Antiferromagnetic spin-1 bosons on the zincblende lattice at filling 1

Each site of the infinite zincblende lattice (the diamond net, with A and B sites alternating) holds any number of spin-1 bosons, with Cartesian components a, b, c, total number n and total spin S. An A site (1/2 of all) has 4 neighbours, and a B site has 4 neighbours.
H = −Σ_⟨ij⟩ K_ij + Σ u_i, with K_ij = a_i†a_j + b_i†b_j + c_i†c_j + h.c. and u = 10n(n − 1) + (5/2)(S² − 2n), to which B sites add 16n.
Bound e, the lowest energy per site at mean density ⟨n⟩ = 1.

Bounds and percentage ranges are rounded outwards (lower ends down, upper ends up). Gaps and other percentages come from the printed numbers.

Anderson's bound writes H as a sum of overlapping cluster Hamiltonians h, each at least its lowest level. A chemical potential handles the density: replacing u by v = u − 7.3n shifts e by −7.3. Each h conserves N = Σ n, so small N can be diagonalized (levels at or near the minimum are rounded down, to certified floors). For the tail of large N, h is bounded by a sum of one-site floors, since ±K_ij ≤ n_i + n_j, and S² ≥ 0 gives u ≥ −15n + 10n² before the shift on B.
A bond, from A to B, has h = −K₁₂ + ¼v₁ + ¼v₂. For N = 0…3 the lowest levels are 0, −2.061, −2.0636, 0.341. For whole n the floor is 2.5n² − 6.575n ≥ 5n − 13.15 on A and 2.5n² − 2.575n ≥ 5n − 5.15 on B, so h ≥ 5N − 18.3, which is at least 1.7 from N = 4 on. So e ≥ 7.3 + 2 × (−2.0636) ≥ 3.172.

Trial states bound e from above. The best Gutzwiller product of one-site states that was found has probabilities P(0), P(1), … ≈ 0.001, 0.153, 0.842, 0.004, <0.001, … with a condensate amplitude of 0.41 on A, and 0.850, 0.149, 0.001, <0.001, … with a condensate amplitude of 0.37 on B. From its unrounded amplitudes, on-site energy 5.553 and hopping −0.612 give e ≤ 4.941. Products of clusters of 2 sites, holding 1/4 of the bonds, give 4.828.

In the table, a cluster's bonds first have equal weights within a class, each with its share of its ends. Then each u, n and bond gets its own weight. The chemical potential is optimized for every entry. Sectors up to the listed N are certified one by one, on symmetric states, which hold the lowest level by Perron–Frobenius. A star is all the bonds at one site. An asterisk means that the tail's floor is reached, so a higher N could do better. Gaps from the reweighted bounds to 4.828 are relative to T = 0.570, the size of the hopping energy in the cluster product.
clusters | sites | N ≤ | states in the largest sector | e ≥ (equal) | e ≥ (reweighted) | gap | seconds
bonds | 2 | 11 | 4368 | 3.172 | 3.172 | 291% | 0.2
pairs of adjacent bonds | 3, 3 | 7 | 3312 | 3.685 | 3.899 | 163% | 0.7
stars | 5, 5 | 10 | 110685 | 4.103* | 4.316 | 90% | 46

For the stars, leaving the weights of n, of u or of the bonds unoptimized gives 4.306, 4.304 or 4.304. With all weights free, also making equivalent sites agree on every P(n) up to n = 4 adds nothing visible. Thus 4.316 ≤ e ≤ 4.828, and the Gutzwiller bound is too high by 19% to 110% of T.

With the hopping scaled by s, using reweighted pairs of adjacent bonds:
s | e ≥ | Gutzwiller e ≤
1/4 | 4.918 | 5.001
1/2 | 4.687 | 5.001
3/4 | 4.339 | 5.001
5/4 | 3.387 | 4.712
3/2 | 2.815 | 4.357
2 | 1.523 | 3.368
As e is concave in s, the true hopping energy at s = 1 is at least (1.523 − 4.828)/1 = −3.305 and at most (4.828 − 4.918)/0.75 = −0.12.